Casimir inequalities for the spin-1 Heisenberg diamond chain with bonds between its nodes

Each cell n ∈ ℤ has spins aₙ, bₙ and cₙ of length 1 (ħ = 1), and

H = Σₙ [4 (aₙ·bₙ + aₙ·cₙ + bₙ·aₙ₊₁ + cₙ·aₙ₊₁) + 2 bₙ·cₙ + aₙ·aₙ₊₁].

Bound the ground-state energy per cell, e, in exact rationals by adding angular momenta.

Bounds and percentage ranges are rounded outwards (lower ends down, upper ends up), but a fraction's decimal after ≈ is rounded to the nearest. The gap and percentages come from the printed bounds.

Averaged over n, let x = ⟨aₙ·bₙ + aₙ·cₙ + bₙ·aₙ₊₁ + cₙ·aₙ₊₁⟩/4, y = ⟨bₙ·cₙ⟩ and z = ⟨aₙ·aₙ₊₁⟩, so that e = 16x + 2y + z. A block here is two groups of spins, with one coupling inside each and one between them. The pairs in a group of total length A add up to [A(A + 1) − Σs(s + 1)]/2, and groups of lengths A ≥ B have a scalar product in [−B(A + 1), AB]. A block's lowest level, averaged over its images under the lattice's symmetries, is a linear inequality on the means, and a linear program combines these.

Single bonds give x ≥ −2, y ≥ −2 and z ≥ −2, so e ≥ −32 − 4 − 2 = −38.

Blocks of three spins:
- a₁·(b₁ + c₁) ≥ −1×(2 + 1), so x ≥ −3/2 (the last optimum had −2).
- With b₁ + c₁ of length 0, 1 or 2, 2 a₁·(b₁ + c₁) + b₁·c₁ is at least 0 − 2 = −2, −4 − 1 = −5 or −6 + 1 = −5, so 4x + y ≥ −5 (was −10).
- With a₁ + a₂ of length 0, 1 or 2, 2 b₁·(a₁ + a₂) + a₁·a₂ is at least 0 − 2 = −2, −4 − 1 = −5 or −6 + 1 = −5, so 4x + z ≥ −5 (was −10).
Then e = 4x + 2(4x + y) + (4x + z) ≥ −6 − 10 − 5 = −21. An optimal point is x = −3/2, y = 1, z = 1.

Blocks of four spins:
- a₂·(b₁ + c₁ + b₂) ≥ −1×(3 + 1), so x ≥ −4/3 (was −3/2).
- With b₁ + c₁ + a₂ of length 0, 1, 2 or 3, a₁·(b₁ + c₁ + a₂) + 2 (b₁·c₁ + b₁·a₂ + c₁·a₂) is at least 0 − 6 = −6, −2 − 4 = −6, −3 + 0 = −3 or −4 + 6 = 2, so 6x + 2y + z ≥ −6.
Then e = 10x + (6x + 2y + z) ≥ −40/3 − 6 = −58/3 ≈ −19.3333. An optimal point is x = −4/3, y = 2/3, z = 2/3.

Blocks of five spins:
- a₂·(b₁ + c₁ + b₂ + c₂) ≥ −1×(4 + 1), so x ≥ −5/4 (was −4/3).
Then e = 10x + (6x + 2y + z) ≥ −25/2 − 6 = −37/2 = −18.5. An optimal point is x = −5/4, y = 1/2, z = 1/2. Such blocks of six gain nothing in x, y and z alone.

Bring in the uncoupled p = ⟨bₙ·cₙ₊₁ + cₙ·bₙ₊₁⟩/2 and q = ⟨bₙ·bₙ₊₁ + cₙ·cₙ₊₁⟩/2, which must cancel in the end:
- With a₁ + a₂ and b₁ + c₁ of lengths (0, 0), (0, 1), (0, 2), (1, 0), (1, 1), (1, 2), (2, 0), (2, 1) or (2, 2), 2 (a₁ + a₂)·(b₁ + c₁) + 3 a₁·a₂ + b₁·c₁ is at least −8, −7, −5, −5, −8, −8, 1, −4 or −8, so 8x + y + 3z ≥ −8.
- With b₁ + c₁ + b₂ + c₂ of length 0, 1, 2, 3 or 4, 4 a₂·(b₁ + c₁ + b₂ + c₂) + b₁·c₁ + b₁·b₂ + b₁·c₂ + c₁·b₂ + c₁·c₂ + b₂·c₂ is at least −4, −11, −13, −14 or −14, so 8x + y + p + q ≥ −7.
- With b₁ + c₁ and b₂ + c₂ of lengths (0, 0), (0, 1), (0, 2), (1, 0), (1, 1), (1, 2), (2, 0), (2, 1) or (2, 2), −3 (b₁ + c₁)·(b₂ + c₂) + b₁·c₁ + 3 b₂·c₂ is at least −8, −5, 1, −7, −7, −4, −5, −8 or −8, so 2y − 3p − 3q ≥ −4.
Then e = (16/3)x + (1/3)(8x + y + 3z) + (8x + y + p + q) + (1/3)(2y − 3p − 3q) ≥ −20/3 − 8/3 − 7 − 4/3 = −53/3 ≈ −17.6667. An optimal point is x = −5/4, y = 1, z = 1/3, p = 1, q = 1.

Bring in the uncoupled r = ⟨aₙ·bₙ₊₁ + aₙ·cₙ₊₁ + bₙ·aₙ₊₂ + cₙ·aₙ₊₂⟩/4, which must cancel in the end:
- With a₁ + b₁ + c₁ + b₂ + c₂ of length 0, 1, 2, 3, 4 or 5, 4 a₂·(a₁ + b₁ + c₁ + b₂ + c₂) + a₁·b₁ + a₁·c₁ + a₁·b₂ + a₁·c₂ + b₁·c₁ + b₁·b₂ + b₁·c₂ + c₁·b₂ + c₁·c₂ + b₂·c₂ is at least −5, −12, −14, −15, −15 or −14, so 9x + y + 2z + p + q + r ≥ −15/2.
- With a₁ + b₁ + c₁ of length 0, 1, 2 or 3, −2 b₂·(a₁ + b₁ + c₁) + a₁·b₁ + a₁·c₁ + b₁·c₁ is at least 0 − 3 = −3, −2 − 2 = −4, −4 + 0 = −4 or −6 + 3 = −3, so 2x + y − 2p − 2q − 2r ≥ −4.
Then e = 5x + (1/2)(9x + y + 2z + p + q + r) + (3/4)(8x + y + p + q) + (1/4)(2x + y − 2p − 2q − 2r) + (1/4)(2y − 3p − 3q) ≥ −25/4 − 15/4 − 21/4 − 1 − 1 = −69/4 = −17.25. An optimal point is x = −5/4, y = 1, z = 3/4, p = 1, q = 1, r = −3/4.

All two-group blocks of up to six among seven consecutive spins (ordered a₁, b₁, c₁, a₂, …), with 9 unknowns, give e ≥ −2811/164 ≈ −17.1402 from 8 inequalities, a separate certificate that is not printed. The uncoupled p, q and r were picked with hindsight, by trying subsets of the means in this program's certificate.

From above, take products of blocks in which two groups at full length are coupled to their least total spin. The projection theorem gives the moments, and a bond between blocks has their product. Periods of 1, 2 and 3 cells were searched.
- Single spins, repeated every cell: point a₁ up and b₁, c₁ down. Then x = −1, y = 1 and z = 1, so e ≤ −13.
- Pairs: nothing lower was found.
- Up to four spins, repeated every three cells: couple b₁ + c₁ + b₂ (spin 3) with a₂ to total spin 2, pointing down, so that, for example, ⟨b₁·a₂⟩ = −4/3, ⟨bᶻ₁⟩ = −8/9 and ⟨aᶻ₂⟩ = 2/3; likewise c₂ + b₃ + c₃ with a₃, pointing down; point a₁ up. Then x = (−4×8/9 − 6×4/3 − 2×16/27)/12 = −86/81, y = (2×1 + 64/81)/3 = 226/243 and z = (2×2/3 + 4/9)/3 = 16/27, so e ≤ −3532/243 ≈ −14.5350.

Numerically, weighted clusters of 8 spins certify e ≥ −16.947 (0.2 s for the best cluster tried), and a matrix-product state of bond dimension 32 certifies e ≤ −16.751 (1 s). The gap between the rational bounds −2811/164 (from all two-group blocks) and −3532/243 is 2.61, about 16% of |e| ≈ 16.751. By the numerical bounds, the rational lower bound's own error is 7 to 15% of that gap.

The matrix-product state has x = −1.2225, y = 1.0000, z = 0.8090, p = 0.9015, q = 0.9015 and r = −0.7353 (uncertified). Its excess over −69/4, which includes its own error, is the sum of each inequality's slack times its multiplier:

inequality | slack | multiplier | product
x ≥ −5/4 | 0.0275 | 5 | 0.1375
9x + y + 2z + p + q + r ≥ −15/2 | 0.1832 | 1/2 | 0.0916
8x + y + p + q ≥ −7 | 0.0230 | 3/4 | 0.0173
2x + y − 2p − 2q − 2r ≥ −4 | 0.4196 | 1/4 | 0.1049
2y − 3p − 3q ≥ −4 | 0.5910 | 1/4 | 0.1478

These products, from the rounded means, add up to 0.4991.

With coupling J on the z bonds, e = 16x + 2y + Jz. Keep to coupled pairs. Other blocks then matter too:
- With a₁ + a₂ and b₁ + c₁ of lengths (0, 0), (0, 1), (0, 2), (1, 0), (1, 1), (1, 2), (2, 0), (2, 1) or (2, 2), 2 (a₁ + a₂)·(b₁ + c₁) + a₁·a₂ + 3 b₁·c₁ is at least −8, −5, 1, −7, −8, −4, −5, −8 or −8, so 8x + 3y + z ≥ −8.
- With b₁ + c₁ of length 0, 1 or 2, 2 (a₁ + a₂)·(b₁ + c₁) + 3 b₁·c₁ is at least 0 − 6 = −6, −6 − 3 = −9 or −12 + 3 = −9, so 8x + 3y ≥ −9.
- a₂·(a₁ + a₃) ≥ −1×(2 + 1), so z ≥ −3/2.

J | optimal x, y, z | e ≥
0 to 2/3 | −5/4, 1/3, 1 | −58/3 + J
2/3 to 6 | −5/4, 1/2, 1/2 | −19 + (1/2)J
6 to 16 | −1/4, −3/2, −3/2 | −7 − (3/2)J